A one-dimensional mixture of one Bose gas and two Fermi gases with contact repulsion

Spinless particles fill an infinite line, with ħ = 1, total density 1 and pair potentials λc δ(x − x′). We bound the ground-state energy per particle, E, at λ = 0.02, 0.2, 0.5 and 10.

Species | Density | Mass | c with A | c with B | c with C
A (boson) | 0.1 | 1 | 6 | 5 | 1
B (fermion) | 0.6 | 5 | 5 | – | 2
C (fermion) | 0.3 | 1.25 | 1 | 2 | –

Bounds on E and e(γ) are rounded outwards (lower ones down, upper ones up). Gaps come from the printed numbers.

A Lieb–Liniger gas of density n, inverse mass μ and coupling g has the energy density μn³e(γ)/2, with γ = g/(μn). Here e rises from γ at weak coupling to π²/3, and is enclosed from its integral equation, at the unrounded γ. The lowest state of any symmetry is bosonic, so this is a lower bound for any set of species that share μ and g. Split H into such pieces, where the μ's of those that hold a species add to at most its 1/mass, and the g's of those that hold a pair to at most its λc. The pieces' energies add to a lower bound. Like fermions never meet, so their coupling counts as ∞.

λ | Piece | n | μ | g | γ | e(γ) ≥ | Energy
0.02 | ABC | 1 | 0.0046 | 0.02 | 4.35 | 1.6532 | 0.00380
0.02 | AB | 0.7 | 0.0072 | 0.08 | 15.9 | 2.6040 | 0.00322
0.02 | BC | 0.9 | 0.0037 | 0.02 | 6.01 | 1.9193 | 0.00259
0.02 | A | 0.1 | 0.9882 | 0.02 | 0.202 | 0.16639 | 0.00008
0.02 | B | 0.6 | 0.1845 | ∞ | ∞ | 3.2898 | 0.06555
0.02 | C | 0.3 | 0.7917 | ∞ | ∞ | 3.2898 | 0.03516
So E ≥ 0.1104.
0.2 | ABC | 1 | 0.046 | 0.2 | 4.35 | 1.653 | 0.0380
0.2 | AB | 0.7 | 0.072 | 0.8 | 15.9 | 2.604 | 0.0322
0.2 | BC | 0.9 | 0.037 | 0.2 | 6.01 | 1.919 | 0.0259
0.2 | A | 0.1 | 0.882 | 0.2 | 2.27 | 1.139 | 0.0005
0.2 | B | 0.6 | 0.045 | ∞ | ∞ | 3.289 | 0.0160
0.2 | C | 0.3 | 0.717 | ∞ | ∞ | 3.289 | 0.0318
So E ≥ 0.144.
0.5 | ABC | 1 | 0.088 | 0.5 | 5.68 | 1.874 | 0.0825
0.5 | AB | 0.7 | 0.047 | 2 | 60.8 | 3.083 | 0.0249
0.5 | BC | 0.9 | 0.0649 | 0.5 | 8.56 | 2.197 | 0.0520
0.5 | A | 0.1 | 0.865 | 0.5 | 5.78 | 1.888 | 0.0008
0.5 | B | 0.6 | 0.0001 | ∞ | ∞ | 3.289 | 0.00004
0.5 | C | 0.3 | 0.6471 | ∞ | ∞ | 3.289 | 0.0287
So E ≥ 0.188.
10 | ABC | 1 | 0.2 | 7.1 | 35.5 | 2.949 | 0.2949
10 | AC | 0.4 | 0.6 | 2.89 | 12.0 | 2.436 | 0.0468
10 | A | 0.1 | 0.2 | 50.01 | 2500 | 3.284 | 0.0003
So E ≥ 0.342. Unused coupling: AB 42.9, AC 0.01, BC 12.9.

From above, a group of species shares one Lieb–Liniger wavefunction, with μ averaged over its particles and g over its pairs. Groups that overlap are independent, and add the mean field λc n n′ for each two of their species. Separate domains divide the line; n is then the density inside one, and its energy is weighted by its share.

λ | Group | Domain (share) | n | μ | g | γ | e(γ) ≤ | Energy
0.02 | A | 1 (1) | 0.1 | 1 | 0.12 | 1.20 | 0.7334 | 0.00037
0.02 | B | 1 (1) | 0.6 | 0.2 | ∞ | ∞ | 3.290 | 0.07106
0.02 | C | 1 (1) | 0.3 | 0.8 | ∞ | ∞ | 3.290 | 0.03553
Mean field adds 0.01380, so E ≤ 0.1208.
0.2 | A | 1 (1) | 0.1 | 1 | 1.2 | 12.0 | 2.435 | 0.0012
0.2 | B | 1 (1) | 0.6 | 0.2 | ∞ | ∞ | 3.290 | 0.0711
0.2 | C | 1 (1) | 0.3 | 0.8 | ∞ | ∞ | 3.290 | 0.0355
Mean field adds 0.1380, so E ≤ 0.246.
0.5 | A | 1 (0.13) | 10/13 | 1 | 3 | 3.90 | 1.564 | 0.0463
0.5 | B | 2 (0.87) | 20/29 | 0.2 | ∞ | ∞ | 3.290 | 0.0939
0.5 | C | 2 (0.87) | 10/29 | 0.8 | ∞ | ∞ | 3.290 | 0.0469
Mean field adds 0.2069, so E ≤ 0.394.
10 | A | 1 (0.14) | 5/7 | 1 | 60 | 84.0 | 3.139 | 0.0801
10 | B | 2 (0.48) | 1.25 | 0.2 | ∞ | ∞ | 3.290 | 0.3084
10 | C | 3 (0.38) | 15/19 | 0.8 | ∞ | ∞ | 3.290 | 0.2461
So E ≤ 0.635.

Method | λ = 0.02 | λ = 0.2 | λ = 0.5 | λ = 10
E ≥, pieces of one species (0.03 s per λ) | 0.1069 | 0.107 | 0.108 | 0.108
E ≥, pieces of up to two species (0.05 s) | 0.1097 | 0.138 | 0.174 | 0.289
E ≥, pieces of up to three species (0.07 s) | 0.1104 | 0.144 | 0.188 | 0.342
E ≤, all independent | 0.1208 | 0.246 | 0.454 | 7.009
E ≤, one group | 0.7567 | 0.757 | 0.757 | 0.757
E ≤, all apart | 0.4543 | 0.532 | 0.574 | 0.635
E ≤, best grouping | 0.1208 | 0.246 | 0.394 | 0.635
best gap/upper bound | 8.6% | 41% | 52% | 46%